The ground-state spin of Fe₈ as a singly bridged double cubane

All 8 sites are Fe³⁺ (s = 5/2). H = Σ J Sᵢ·Sⱼ over 13 bonds (model values, cm⁻¹):
J = 60 on 1–2, 1–3, 2–3, 6–7, 6–8, 7–8
J = 40 on 4–5
J = 20 on 1–4, 2–4, 3–4, 5–6, 5–7, 5–8
Without diagonalizing, which total spin from 0 to 20 has the least energy E(S)? M is the total Sᶻ.

Bounds are rounded outwards (lower ones down, upper ones up). Differences and the percentage come from the printed bounds.

Lieb–Mattis fails on the loop 1–2–3–1, with its 3 antiferromagnetic bonds. A best collinear state turns 2, 3, 5, 6 down and frustrates 1–4, 2–3, 5–6, 7–8, for an energy −3250 + 2×1000 = −1250 and |M| = 0.

S(A) sums the spins on the sites A, and a ⊗ b → c gives the sizes of two spins and of their sum. In a coupled state Sᵢ acts as gᵢS(A) (projection theorem), with g = 1 at first. Joining A to B adds the energy K times the product S(A)·S(B), where K = Σ J gᵢgⱼ over the bonds between them:
  S₂ with S₃, 5/2 ⊗ 5/2 → 3: product (12 − 8.75 − 8.75)/2 = −2.75, K = 60, energy −165; g scales by 1/2 and 1/2.
  S₁ with S(2,3), 5/2 ⊗ 3 → 1/2: product (0.75 − 8.75 − 12)/2 = −10, K = 2×60×(1/2) = 60, energy −600; g scales by (8.75 − 10)/0.75 = −5/3 and 8/3.
  S₆ with S₇, 5/2 ⊗ 5/2 → 2: product (6 − 8.75 − 8.75)/2 = −5.75, K = 60, energy −345; g scales by 1/2 and 1/2.
  S(6,7) with S₈, 2 ⊗ 5/2 → 1/2: product (0.75 − 6 − 8.75)/2 = −7, K = 2×60×(1/2) = 60, energy −420; g scales by (6 − 7)/0.75 = −4/3 and 7/3.
  S₄ with S(6,7,8), 5/2 ⊗ 1/2 → 3: product (12 − 8.75 − 0.75)/2 = 1.25, K = 0, energy 0; g scales by (8.75 + 1.25)/12 = 5/6 and 1/6.
  S(4,6,7,8) with S₅, 3 ⊗ 5/2 → 1/2: product (0.75 − 12 − 8.75)/2 = −10, K = 40×(5/6) + 2×20×(−1/9) + 20×(7/18) = 110/3, energy −1100/3; g scales by (12 − 10)/0.75 = 8/3 and −5/3.
  S(1,2,3) with S(4…8), 1/2 ⊗ 1/2 → 0: product (0 − 0.75 − 0.75)/2 = −0.75, K = 20×(−5/3)×(20/9) + 2×20×(4/3)×(20/9) = 400/9, energy −100/3.
So min E ≤ −165 − 600 − 345 − 420 − 1100/3 − 100/3 = −1930, with S = 0. DMRG finds nothing lower, which leaves E(0) ≤ −1930. Any sector with a lower bound above that is out.

Split H − 100M into solvable pieces, whose minima add up to a lower bound. M′ is a piece's own M:
  40 S₄·S₅ − 60M′ is least at 5/2 ⊗ 5/2 → 1: 40×(−7.75) − 60×1 = −370
  20 S(1,2,3)² − 60M′ is least at spin 1/2: 20×0.75 − 60×(1/2) = −15; likewise S(6,7,8)²
  10 S(1,2,3,4)² − 40M′ is least at spin 1: 10×2 − 40×1 = −20; likewise S(5,6,7,8)²
Bonds in several pieces get their full J: 40 + 20 = 60 on 1–2 (and bonds equivalent by symmetry). The pieces' fields total 60 + 40 = 100 on every site. Subtract the squares' s(s+1) terms, 1750. The sum is −370 − 2×15 − 2×20 − 1750 = −2190, so at M = S, E(S) ≥ −2190 + 100S. That reaches −1930 at S ≈ 2.60, and excludes S ≥ 3.

A moment bound minimizes ⟨H⟩ requiring only ⟨O†O⟩ ≥ 0 for spin polynomials O of a given degree (at degree 3, scalars and vectors on connected sites), and that S² acts as S(S+1) in the moments used. Optimality adds two facts about a sector's lowest state: ⟨[H, Sᵢ·Sⱼ×Sₖ]⟩ = 0, and ⟨[O, [H, O]]⟩ ≥ 0 for O = Σ c Sᵢ·Sⱼ. Certified bounds on E(S) (costs are for S = 0), with a dash where one wasn't run:
S | multiplets | degree 1 (5 moments, <0.1 s) ≥ | degree 2 (37, <0.1 s) ≥ | + optimality (37, <0.1 s) ≥ | + degree 3 (111, 0.4 s) ≥ | trial ≤
0 | 2666 | −1983.4 | −1931.7 | −1931.6 | −1931.4 | −1930.0
1 | 7700 | −1960.9 | −1907.5 | −1906.9 | −1905.2 | −1905.0
2 | 11,900 | −1915.9 | −1858.5 | – | – | –
The spins not listed are already excluded.

Degree 1 removes S = 2; degree 2 removes S = 1. E(0) is enclosed to 1.4 cm⁻¹ (0.073% of 1930). So the ground state has S = 0, as the collinear state suggests. The lowest level of another spin lies between −1905.2 + 1930 = 24.8 and −1905 + 1931.4 = 26.4 cm⁻¹ higher.

Uncertified, symmetrized ⟨Sᵢ·Sⱼ⟩ at S = 0 in the last relaxation (trial state in brackets), for one bond of each symmetry class: −4.30 (−4.25) on 1–2, −0.39 (−0.56) on 1–4, −8.44 (−8.33) on 4–5.